Zero-point energy of ³¹P₂⁺ from local energies

The ²Π state of ³¹P₂⁺, not rotating and with electron spin ignored, is modelled in cm⁻¹ on the whole line by

H = −2.787 d²/dx² + V, V = 41660y² + 400y³ + 1000y⁴, y = 1 − e⁻ˣ < 1.

Here x = 1.6(r − 1.989) for a bond length r in Å, and the reduced mass 15.487 u gives the kinetic coefficient K = 2.787. V was fitted to CCSD(T)/def2-TZVPP energies from 1.78 to 2.27 Å (rms error 0.8 cm⁻¹ about its unrounded minimum) and made to keep a single well outside that range; the rounded numbers define H.

Enclose the lowest eigenvalue E₀, and test the spectroscopic formulas for ³¹P₂⁺ against it. All claims are about this model, not about experiment.

Bounds, including any figure marked "at least", are rounded outwards (lower ones down, upper ones up). Slacks and percentages come from the printed numbers.

Expanding, V = 41660(x² − 0.9904x³ + 0.5929x⁴ + …). Perturbation theory then gives levels Y₀₀ + ωₑ(v + ½) − ωₑxₑ(v + ½)², with ωₑ = 2√(2.787·41660) = 681.487843, ωₑxₑ = 2.646994 and Dunham's constant Y₀₀ = 0.021686.

A Morse curve D(y − η)² has levels (2v + 1)√(KD)(1 − η) − K(v + ½)². With D = 41620 and η = 0, V minus that curve is about 40y² + 400y³ + 1000y⁴, which is at least −0.001 (lowest at y = 0.000). So

E₀ ≥ √(2.787·41620) − 2.787/4 − 0.001 ≥ 339.88.

For A = d/dx + W(y), H = K A†A + U with U = V − KW² + K(1 − y)dW/dy, so E₀ ≥ min U. A linear W repeats the Morse comparison. A term wy² in W would cancel the 400y³ at w ≈ 0.587, and keeps U bounded below for |w| < √(1000/2.787) = 18.9. Take

W = −0.4952 + 122.27y + 0.587y²,
U ≈ 340.0831 + 0.0005797y − 7.17y² − 0.05986y³ + 999y⁴.

U has minima 340.0702 at y = −0.060 and 340.0702 at y = 0.060, so E₀ ≥ 340.070. That removes 85% of the Morse bound's slack. It is still 0.034 under the best upper bound below, 340.1037125. In an uncertified grid solution the discarded K⟨A†A⟩ accounts for under 10⁻⁵ cm⁻¹, and the rest is the mean of U above the bound.

From above, take φ = exp(−121.8x − 122.3e⁻ˣ). Integrating by parts, 244.6⟨yⁿ⁺¹⟩ = (1 − n)⟨yⁿ⟩ + n⟨yⁿ⁻¹⟩, so ⟨y⟩ = 0.004088, ⟨y²⟩ = 0.00408830744, ⟨y³⟩ = 1.671×10⁻⁵ and ⟨y⁴⟩ = 5.0006×10⁻⁵. The kinetic energy is 2.787·121.8/2, and

E₀ ≤ ⟨H⟩ ≈ 169.728300 + 170.318888 + 0.006686 + 0.050006, at most 340.10388.

The local energy Hφ/φ ≈ 340.153 − 25.97y² + 400y³ + 1000y⁴ has variance σ² = 0.15605. Also V ≥ 41600y², which puts E₁ above 1015. Temple's inequality, E₀ ≥ ⟨H⟩ − σ²/(E₁ − ⟨H⟩), then lowers ⟨H⟩ by 0.15605/(1015 − 340.10388) ≈ 0.000231, to E₀ ≥ 340.10364.

Now multiply φ by a polynomial F(y). Any positive ψ gives Barta's bound E₀ ≥ min Hψ/ψ, which is the factorization with W = −ψ′/ψ; a linear program chooses F for it. Temple's bound uses the F of lowest energy (Ritz's). Each slack is the distance below 340.1037125, relative to the anharmonic shift |E₀ − ωₑ/2| = 0.640.

degree ≤ | Barta | slack | Temple | slack | Ritz (upper) | time
0 | 334.79 | 830% | 340.10364 | 0.011% | 340.10388 | 200 ms
2 | 339.94 | 26% | 340.103652 | 0.0095% | 340.103744 | 400 ms
4 | 340.057 | 7.3% | 340.1037122 | 4.7×10⁻⁵% | 340.1037126 | 400 ms
6 | 340.10306 | 0.10% | 340.1037124 | 1.6×10⁻⁵% | 340.1037125 | 700 ms
8 | 340.103689 | 0.0037% | 340.1037124 | 1.6×10⁻⁵% | 340.1037125 | 1.3 s

Barta's certificate for degree ≤ 6 is F = 1 − 0.0046973y + 0.009017y² − 0.18577y³ − 0.5063y⁴ − 0.376y⁵ + 0.064y⁶. Its local energy dips to 340.103079 at y = −0.126, 340.103065 at y = −0.010 and 340.103070 at y = 0.097, while φ has an rms width of 0.064 in y. Sturm's theorem shows that neither F nor (H − 340.10306)(Fφ)/φ has a root with y ≤ 1.

Barta's bound passes Temple's for φ alone at degree 8. For ³¹P₂⁺ the best enclosure is 340.1037124 ≤ E₀ ≤ 340.1037125 cm⁻¹. Hence ωₑ/2 = 340.744 is too high by at least 0.64, ωₑ/2 − ωₑxₑ/4 = 340.0822 is too low by at least 0.021 and ωₑ/2 − ωₑxₑ/4 + Y₀₀ = 340.103859 is too high by at least 0.00014.

Gaps and ratios use the printed bounds unless stated. Intermediate decimals and uncertified values are each rounded from full precision. The final lower bound is the table's at degree 6, and the worked certificates are lower rungs.